The anatomy of a DQG certificate for NCN⁺ with N1–C–N2 at 90°, (9e, 8o)

The model geometry is linear, with these bond lengths in Å: each C–N 1.23. From there the angle N1–C–N2 is set to 90°. H is the Coulomb Hamiltonian of 9 electrons in the 8 natural orbitals of a ²A₂ CASSCF/cc-pVDZ solution, with 5 inner orbitals (3 a₁, 2 b₂) kept full. This finite model is defined by its integrals in double precision, and its lower bounds say nothing about the continuum.

Orbitals (C2v labels; main atomic weights):
1 (b₂): σ(C–N); N 2p 55%, C 2p 40%
2 (a₁): σ(C–N); N 2p 71%, C 2s 19%
3 (b₁): π(C–N); N 2p 58%, C 2p 41%
4 (a₁): in-plane π(C–N); N 2p 51%, C 2p 27%
5 (a₂): nonbonding π; N 2p 99%
6 (a₁): in-plane π*(C–N); N 2p 49%, C 2p 28%
7 (b₁): π*(C–N); C 2p 58%, N 2p 41%
8 (b₂): nonbonding; N 2p 93%

The determinant Φ with occupations |22221000⟩ and unpaired spins up lies at −146.1634 hartree. E is H's lowest doublet eigenvalue, in millihartree (mEh) from there, and −E will be called the correlation energy. Which spin and symmetry blocks of the D, Q and G conditions carry the lower bound, and which squares hold its slack?

Energy bounds are rounded outwards (lower ones down, upper ones up). The gaps and percentages that follow come from the printed numbers, except the channels' shares in Φ and Ψ, which are rounded to add up to 100%.

⟨H⟩ is linear in the one- and two-electron density matrices (the moments), so its minimum under conditions that every state obeys is a lower bound, here certified in interval arithmetic. The minimizing moments are called the optimum. With annihilators a, occupations n = a†a and their total N, ⟨B†B⟩ ≥ 0 for any linear combination B of monomials aa (D), a†a† (Q) or a†a (G). For aaa (T1) or a†aa (T2), the three-electron terms cancel in ⟨B†B + BB†⟩ ≥ 0. T2′ is ⟨B†B + CC†⟩ ≥ 0, where C is of type a†aa and B adds single annihilators to it. The moments are averaged over the doublet (Φ's and Ψ's below, too), and obey the sum rules ⟨S²⟩ = 3/4 and ⟨X(N − 9)⟩ = 0 for X = 1 or a†a. So the 9 electrons form 12 singlet and 24 triplet pairs, and the 7 holes 15/2 and 27/2. The singlet operators are P(p,q) = (a_p↑a_q↓ + a_q↑a_p↓)/√2, P(p,p) = a_p↑a_p↓ and C(p,q) = (a†_p↑a_q↑ + a†_p↓a_q↓)/√2, and the triplets are represented by R(p,q) = a_p↑a_q↑ and M(p,q) = a†_p↑a_q↓. Each condition thus splits into a singlet and a triplet channel, which are matrices with a row for each operator.

Full CI (582 ²A₂ functions) gives a state Ψ with the leading weights |22221000⟩ 0.871, |22121010⟩ 0.025, |22201200⟩ 0.022, |22111110⟩ 0.013, |22021020⟩ 0.0086, |22112001⟩ 0.0078 and occupations 1.984, 1.982, 1.919, 1.886, 1.005, 0.094, 0.076, 0.054. Ψ proves E ≤ −153.87 and is numerically exact, so a lower bound's gap to that is its own slack. DQG gives E ≥ −190.6 in 0.2 s, a gap of 36.73 mEh, or 24% of the correlation energy.

The multipliers found write H − L = Σ w B†B, with L the bound and w ≥ 0 in mEh, up to the sum rules and the spin average. So in Φ the squares add up to −L = 190.6 mEh. These are the largest, with the leading terms of each normalized B (all such details are uncertified).
block | terms of B that annihilate Φ | its other terms | w | ⟨B†B⟩ in Φ | product
G singlet B₂ | 0.47 C(4,8) + 0.41 C(3,5) + 0.40 C(5,7) + … | 0.22 C(5,3) + 0.20 C(7,5) + 0.15 C(8,4) + 0.09 C(6,1) + 0.06 C(8,2) | 1206 | 0.076 | 91.7
G singlet A₁ | 0.55 C(4,6) + 0.55 C(3,7) + 0.28 C(8,8) + … | 0.21 C(5,5) + 0.19 C(6,4) + 0.16 C(7,3) − 0.08 C(4,4) + 0.07 C(2,2) + … | 781 | 0.064 | 50.0
G triplet A₁ | 0.81 M(3,7) − 0.31 M(2,6) + 0.21 M(4,6) + … | −0.14 M(5,5) − 0.12 M(7,3) − 0.09 M(6,4) + 0.03 M(6,2) | 277 | 0.032 | 8.86
D singlet A₁ | 0.69 P(6,6) + 0.60 P(8,8) + 0.23 P(5,5) + … | 0.20 P(4,4) + 0.08 P(3,3) + 0.05 P(1,1) + 0.04 P(2,2) | 149 | 0.050 | 7.45
That is 83% of the sum.

In Ψ they add up to the gap, and the bound would be exact if every B annihilated Ψ. These are the largest there.
block | terms of B that annihilate Φ | its other terms | w | ⟨B†B⟩ in Ψ | product
G singlet B₂ | 0.47 C(4,8) + 0.41 C(3,5) + 0.40 C(5,7) + … | 0.22 C(5,3) + 0.20 C(7,5) + 0.15 C(8,4) + 0.09 C(6,1) + 0.06 C(8,2) | 1206 | 0.0044 | 5.31
G singlet A₁ | 0.55 C(4,6) + 0.55 C(3,7) + 0.28 C(8,8) + … | 0.21 C(5,5) + 0.19 C(6,4) + 0.16 C(7,3) − 0.08 C(4,4) + 0.07 C(2,2) + … | 781 | 0.0061 | 4.76
G singlet B₁ | 0.50 C(6,7) − 0.49 C(2,3) − 0.45 C(4,7) + … | 0.05 C(5,1) + 0.05 C(7,2) − 0.04 C(7,4) − 0.04 C(8,5) − 0.01 C(6,3) | 284 | 0.0063 | 1.79
G singlet A₂ | 0.63 C(4,5) + 0.49 C(8,7) + 0.38 C(3,8) + … | 0.08 C(6,5) − 0.02 C(7,1) − 0.02 C(5,2) + … | 108 | 0.012 | 1.30
That is 36% of the sum.

Each channel's share of those two sums, over all its squares before rounding, and the bound without it:
channel | rows | in Φ | in Ψ | E ≥ without it | factor on the gap
D singlet | 36 | 6% | 8% | −197.8 | ×1.20
D triplet | 28 | < 1% | 2% | −190.9 | ×1.01
Q singlet | 36 | 6% | 8% | −203.9 | ×1.36
Q triplet | 28 | < 1% | 6% | −193.0 | ×1.07
G singlet | 64 | 78% | 55% | −1128 | ×26.5
G triplet | 64 | 10% | 21% | −199.5 | ×1.24

Without the G singlet, the optimum violates G, for example on orbitals 1 [σ(C–N)], 4 [in-plane π(C–N)], 6 [in-plane π*(C–N)] and 8 [nonbonding]. Take B₁ = a†₈↑a₄↑, B₂ = a†₁↑a₆↑ and B₃ = a†₁↓a₆↓.
rounded mean of | Ψ | optimum
B₁†B₁ = n₄↑(1−n₈↑) = n₄↑ − n₄↑n₈↑ | 0.937 | 0.654
B₂†B₂ = (1−n₁↑)n₆↑ = n₆↑ − n₁↑n₆↑ | 0.007 | 0.119
B₃†B₃ = (1−n₁↓)n₆↓ = n₆↓ − n₁↓n₆↓ | 0.007 | 0.119
B₁†B₂ = a†₄↑a₈↑a†₁↑a₆↑ = a†₁↑a†₄↑a₈↑a₆↑ | −0.039 | −0.283
B₁†B₃ = a†₄↑a₈↑a†₁↓a₆↓ = a†₁↓a†₄↑a₈↑a₆↓ | −0.041 | −0.212
B₂†B₃ = a†₆↑a₁↑a†₁↓a₆↓ = −a†₁↓a†₆↑a₆↓a₁↑ | 0.006 | −0.054
For B = B₁ + B₂ + B₃, the last column gives ⟨B†B⟩ = 0.654 + 0.119 + 0.119 − 2×0.283 − 2×0.212 − 2×0.054 = −0.206, against 0.803 in Ψ.

Without the Q singlet, the optimum violates Q, for example on orbitals 2 [σ(C–N)] and 5 [nonbonding π]. Take B₁ = a†₅↑a†₅↓ and B₂ = a†₂↑a†₂↓.
rounded mean of | Ψ | optimum
B₁†B₁ = (1−n₅↑)(1−n₅↓) = 1 − n₅↑ − n₅↓ + n₅↑n₅↓ | 0.010 | 0.059
B₂†B₂ = (1−n₂↑)(1−n₂↓) = 1 − n₂↑ − n₂↓ + n₂↑n₂↓ | 0.002 | −0.009
B₁†B₂ = a₅↓a₅↑a†₂↑a†₂↓ = a†₂↑a†₂↓a₅↓a₅↑ | 0.000 | −0.050
The last column's −0.009 for B₂ is already impossible, and the cross term makes it worse. For B = B₁ + B₂, ⟨B†B⟩ = 0.059 − 0.009 − 2×0.050 = −0.050, against 0.012 in Ψ.

Without the G triplet, the optimum violates G, for example on orbitals 3 [π(C–N)], 5 [nonbonding π] and 7 [π*(C–N)]. Take B₁ = a†₇↑a₃↓, B₂ = a†₅↑a₅↓ and B₃ = a†₃↑a₇↓.
rounded mean of | Ψ | optimum
B₁†B₁ = n₃↓(1−n₇↑) = n₃↓ − n₃↓n₇↑ | 0.943 | 0.942
B₂†B₂ = (1−n₅↑)n₅↓ = n₅↓ − n₅↑n₅↓ | 0.488 | 0.475
B₃†B₃ = (1−n₃↑)n₇↓ = n₇↓ − n₃↑n₇↓ | 0.021 | 0.024
B₁†B₂ = a†₃↓a₇↑a†₅↑a₅↓ = −a†₃↓a†₅↑a₇↑a₅↓ | 0.073 | 0.102
B₁†B₃ = a†₃↓a₇↑a†₃↑a₇↓ = −a†₃↑a†₃↓a₇↓a₇↑ | 0.094 | 0.164
B₂†B₃ = a†₅↓a₅↑a†₃↑a₇↓ = −a†₃↑a†₅↓a₇↓a₅↑ | 0.073 | 0.102
For B = B₁ + B₂ − 5B₃, the last column gives ⟨B†B⟩ = 0.942 + 0.475 + 25×0.024 + 2×0.102 − 10×0.164 − 10×0.102 = −0.439, against 0.432 in Ψ.

Without the D singlet, the optimum violates D, for example on orbital 5 [nonbonding π]. For B = a₅↓a₅↑, B†B = n₅↑n₅↓ has the mean 0.015 in Ψ, but −0.029 in that optimum.

Without the Q triplet, the optimum violates Q, for example on orbitals 1 [σ(C–N)], 4 [in-plane π(C–N)], 6 [in-plane π*(C–N)] and 8 [nonbonding]. Take B₁ = a†₄↑a†₆↑ and B₂ = a†₁↑a†₈↑.
rounded mean of | Ψ | optimum
B₁†B₁ = (1−n₄↑)(1−n₆↑) = 1 − n₄↑ − n₆↑ + n₄↑n₆↑ | 0.022 | 0.011
B₂†B₂ = (1−n₁↑)(1−n₈↑) = 1 − n₁↑ − n₈↑ + n₁↑n₈↑ | 0.006 | 0.008
B₁†B₂ = a₆↑a₄↑a†₁↑a†₈↑ = a†₁↑a†₈↑a₆↑a₄↑ | −0.009 | −0.015
In the last column the cross term's size exceeds the Cauchy–Schwarz limit √(0.011×0.008) = 0.009. For B = B₁ + B₂, ⟨B†B⟩ = 0.011 + 0.008 − 2×0.015 = −0.011, against 0.010 in Ψ.

Dropping a single symmetry block of G gives these lower bounds, and factors on the gap.
symmetry | rows | singlet | triplet
A₁ | 18 | −361 (×5.64) | −197.2 (×1.18)
A₂ | 14 | −193.1 (×1.07) | −190.6 (×1.00)
B₁ | 16 | −199.9 (×1.25) | −192.3 (×1.05)
B₂ | 16 | −986 (×22.7) | −191.9 (×1.04)

Adding three-index channels to DQG, one at a time:
added | rows | E ≥ | gap closed | seconds
T1 doublet | 168 | −173.58 | 46% | 0.3
T1 quartet | 56 | −184.1 | 18% | 0.2
T2′ doublet | 520 | −157.70 | 90% | 1.6
T2′ quartet | 224 | −176.9 | 37% | 0.4
all four | 968 | −157.66 | 90% | 2.3